The mixture A₄B₄C₃ in a two-dimensional trap, with Gaussian forces

Four bosons A of mass 1, four bosons B of mass 1 and three bosons C of mass 6 move in ℝ², each with p²/2m + ½mx² (ħ = ω = 1). A pair at distance r has V = exp(−r²) for AA, V = 0.5 exp(−r²) for AB, V = −0.5 exp(−r²) for AC, V = −0.5 exp(−r²) for BB, V = 2 exp(−r²) for BC and V = 0.5 exp(−r²) for CC. E is the ground-state energy.

Bounds, including those on the pairs' levels, are rounded outwards (lower ones down, upper ones up). The gap and percentages come from the printed numbers.

The total mass is 4 + 4 + 18 = 26. Post's identity makes H − 1 a sum of pair terms ½wp² + ½kr² + V, with k = mm′/26 and w = (m + m′)²/(26mm′). Bazley's projection certifies their levels.
pair | number | k | w | √(wk) | first order | level ≥
AA | 6 | 1/26 | 2/13 | 0.07692 | 0.0769 + 0.3333 | 0.1897
AB | 16 | 1/26 | 2/13 | 0.07692 | 0.0769 + 0.1667 | 0.1639
AC | 12 | 3/13 | 49/156 | 0.2692 | 0.2692 − 0.2308 | 0.0080
BB | 6 | 1/26 | 2/13 | 0.07692 | 0.0769 − 0.1667 | −0.1756
BC | 12 | 3/13 | 49/156 | 0.2692 | 0.2692 + 0.9231 | 0.7276
CC | 3 | 18/13 | 2/13 | 0.4615 | 0.4615 + 0.3750 | 0.8253
So E ≥ 1 + 6 × 0.1897 + 16 × 0.1639 + 12 × 0.0080 − 6 × 0.1756 + 12 × 0.7276 + 3 × 0.8253 = 15.0101.

The internal kinetic energy of A₄, B₄ and C₃ can be reshared, since any normalized mix of pᵢ − P/N, pⱼ − P′/N′ and two species' relative momentum is conjugate to r, with P and P′ their total momenta. A share s from N bosons of total mass M gives like pairs w = 4s/M, and n unlike pairs √w = Σ√(s(N − 1)²/Mn) + √((M + M′)²/26MM′n). A gives 0.105 (was 2/13) to AA, 0.073 (was 2/13) to AB and 0.822 (was 9/13) to AC; B gives 0.093 (was 2/13) to AB, 0.484 (was 2/13) to BB and 0.423 (was 9/13) to BC; C gives 0.381 (was 2/13) to AC, 0.153 (was 2/13) to BC and 0.466 (was 9/13) to CC (0.81 s to optimize).
pair | w, rounded down | √(wk) | first order | level ≥
AA | 0.105 × 1 ≥ 0.10500 | 0.063549 | 0.0635 + 0.3770 | 0.1750
AB | [√(0.073 × 9/64) + √(0.093 × 9/64) + √(1/104)]² ≥ 0.098430 | 0.06153 | 0.0615 + 0.1923 | 0.1500
AC | [√(0.822 × 3/16) + √(0.381 × 1/54) + √(121/5616)]² ≥ 0.38858 | 0.2995 | 0.2995 − 0.2176 | 0.0538
BB | 0.484 × 1 ≥ 0.48400 | 0.1364 | 0.1364 − 0.1100 | −0.0179
BC | [√(0.423 × 3/16) + √(0.153 × 1/54) + √(121/5616)]² ≥ 0.23197 | 0.2314 | 0.2314 + 0.9987 | 0.6927
CC | 0.466 × 2/9 ≥ 0.10355 | 0.3787 | 0.3787 + 0.3926 | 0.7600
Now E ≥ 1 + 6 × 0.1750 + 16 × 0.1500 + 12 × 0.0538 − 6 × 0.0179 + 12 × 0.6927 + 3 × 0.7600 = 15.5806.

From above take exp(−½Σar²), with a = −0.044 for AA, 0.0056 for AB, 0.34 for AC, 0.13 for BB, 0.036 for BC and 1.2 for CC. A pair has ⟨r²⟩ = R and ⟨exp(−r²)⟩ = (1 + R)^(−1), where R is its resistance in a network of conductances a. Modes within A have stiffness −4 × 0.044 + 4 × 0.0056 + 3 × 0.34 = 0.8664, within B have stiffness 4 × 0.0056 + 4 × 0.13 + 3 × 0.036 = 0.6504 and within C have stiffness 4 × 0.34 + 4 × 0.036 + 3 × 1.2 = 5.104. Energies are rounded up.
pair | R | (1/2)a(1/m + 1/m′) | (1/2)kR | ⟨V⟩ | all such pairs
AA | 2/0.8664 ≈ 2.308 | −0.0440 | 0.0444 | 0.3023 | 1.8162
AB | (3/4)/0.8664 + (3/4)/0.6504 + 1/0.4802 ≈ 4.101 | 0.0056 | 0.0789 | 0.0981 | 2.9216
AC | (3/4)/0.8664 + (2/3)/5.104 + 1/4.154 ≈ 1.237 | 0.1984 | 0.1428 | −0.2235 | 1.4124
BB | 2/0.6504 ≈ 3.075 | 0.1300 | 0.0592 | −0.1226 | 0.3996
BC | (3/4)/0.6504 + (2/3)/5.104 + 1/0.5197 ≈ 3.208 | 0.0210 | 0.3702 | 0.4753 | 10.3980
CC | 2/5.104 ≈ 0.3918 | 0.2000 | 0.2713 | 0.3593 | 2.4918
With the centre of mass, E ≤ 20.4396.

So 15.5806 ≤ E ≤ 20.4396. The gap 4.8590 is 36% of the trial state's Σ|⟨V⟩| = 13.6, and resharing closed 11% of Post's. Gaussians of the unrounded widths overshoot the reshared levels by totals of 1.1667 for AA, 0.6240 for AB, 0.2708 for AC, 0.1992 for BB, 2.2674 for BC and 0.0082 for CC, leaving 0.3227 for the trial state's extra kinetic energy and rounding. Repulsion wins, as E is above the free 11.

Changing only AB gives:
V for AB | A's share to AB | Post | reshared | upper
−0.5 exp(−r²) | 0.355 | 9.578 | 10.599 | 16.789
0.25 exp(−r²) | 0.049 | 14.565 | 15.188 | 19.627
exp(−r²) | 0.1 | 15.422 | 15.953 | 21.900